Rydberg blockade on a king's graph with vacancies (12 atoms), at detuning Δ = 2

12 atoms sit on a square grid of spacing 1 (dots are empty):
  1  2  3  4
  .  .  5  6
  7  8  .  .
  9 10 11 12
A radius of 1.6 blockades 19 pairs: 1–2, 2–3, 2–5, 3–4, 3–5, 3–6, 4–5, 4–6, 5–6, 5–8, 7–8, 7–9, 7–10, 8–9, 8–10, 8–11, 9–10, 10–11, 11–12. No such pair may be doubly excited. In units of half the Rabi frequency, H = −Σ σˣᵢ − Δk on the allowed configurations, where k counts excited atoms and Δ = 2. Bound the lowest energy E₀.

Bounds, including those on Hψ/ψ, ⟨k⟩ and the cliques' levels, are rounded outwards (lower ones down, upper ones up). Widths come from the printed bounds.

Keeping the blockade only inside the cliques {1,2}, {3,4,5,6}, {7,8,9,10}, {11,12} enlarges the space, which can only lower the energy. Each clique is then a superatom whose drive grows as √size, with lowest level −(2 + √(4 + 4×4))/2 > −3.237 and −(2 + √(4 + 4×2))/2 > −2.733, so E₀ ≥ −2×3.237 − 2×2.733 = −11.94.

Off-diagonal elements are ≤ 0, so E₀ ≥ min Hψ/ψ for any ψ > 0 (Barta). The N(k) configurations with k excitations leave at most F(k) atoms free to be excited. Take ψ = 0.81ᵏ. Then Hψ/ψ (last column) is lowest for an excited set that leaves the most free:
k | N | such a set | its free atoms | F | −k/0.81 − 2k − 0.81F ≥
0 | 1 | {} | {1…12} | 12 | −9.72
1 | 12 | {1} | {3…12} | 10 | −11.34
2 | 47 | {1,12} | {3…10} | 8 | −12.95
3 | 70 | {1,3,12} | {7,8,9,10} | 4 | −12.95
4 | 35 | {1,3,7,11} | {} | 0 | −12.94
So this ψ gives E₀ ≥ −12.95. From above, ψ = 1.2ᵏ weights the rows by N×1.44ᵏ ≈ 1, 17.3, 97.5, 209, 150. The unrounded weights give ⟨k⟩ ≥ 3.032, so E₀ ≤ −(2 + 2/1.2)⟨k⟩ ≤ −11.11.

Now let ψ be any function of k. Barta gives E₀ ≥ −12.84 if every ratio r(k) = ψ(k+1)/ψ(k) has F(k)r(k) ≤ 12.84 − 2k − k/r(k−1). Rounding each down:
  r(0) = 12.84/12 → 1.07
  r(1) = (12.84 − 2 − 1/1.07)/10 → 0.99
  r(2) = (12.84 − 4 − 2/0.99)/8 → 0.852
  r(3) = (12.84 − 6 − 3/0.852)/4 → 0.829
and finally 12.84 − 8 − 4/0.829 ≈ 0.015 ≥ 0. This is a tridiagonal eigenproblem with squared off-diagonals (k+1)F(k) = 12, 20, 24, 16. Rayleigh's upper bound replaces F(k) by its mean (k+1)N(k+1)/N(k), giving 12, 2²×47/12 ≈ 15.7, 3²×70/47 ≈ 13.4, 4²×35/70 ≈ 8.00.

Or each excited atom brings its own factor:
atoms | neighbours | factor | true occupation ≈
1, 12 | 1: {2} | 1.39 | 0.65
2, 11 | 2: {1,3,5} | 1.32 | 0.15
4, 6, 7, 9 | 4: {3,5,6} | 0.82 | 0.25
3, 10 | 3: {2,4,5,6} | 0.8 | 0.13
5, 8 | 5: {2,3,4,6,8} | 0.8 | 0.09
Of the 165 configurations, none is worse than the first of these three:
  {2,4,7,11} excited, none free: −8 − 2/1.32 − 2/0.82 ≥ −11.955
  {1,5,7,11} excited, none free: −8 − 1/1.39 − 1/0.8 − 1/0.82 − 1/1.32 ≥ −11.947
  {1,3,7,11} excited, none free: −8 − 1/1.39 − 1/0.8 − 1/0.82 − 1/1.32 ≥ −11.947
So E₀ ≥ −11.955, against −12.95 with one factor.

Barta's and Rayleigh's bounds, each optimized separately, with parameters counted after symmetry and widths relative to the 3.5038 that driving provably gains below −8:
  ψ(k), from the two tridiagonal eigenvalues (4 parameters): [−12.8333, −11.1346], 48%
  a factor per excited atom (5 parameters): [−11.9351, −11.4655], 13%
  × a function of k (8 parameters): [−11.9199, −11.4666], 13%
  × a factor per free atom (11 parameters): [−11.5879, −11.5015], 2.5%
  × pair factors at distance 2 in the blockade graph (15 parameters): [−11.5685, −11.5017], 1.9%
  eigenvector (all 165 configurations): [−11.5039, −11.5038]

Eigenvectors also give E₀ ≥ −10.7514 at Δ = 1.75 and −12.2815 at 2.25. By concavity in Δ, the ground state's ⟨k⟩ lies between 4(11.5038 − 10.7514) = 3.0096 and 4(12.2815 − 11.5038) = 3.1108.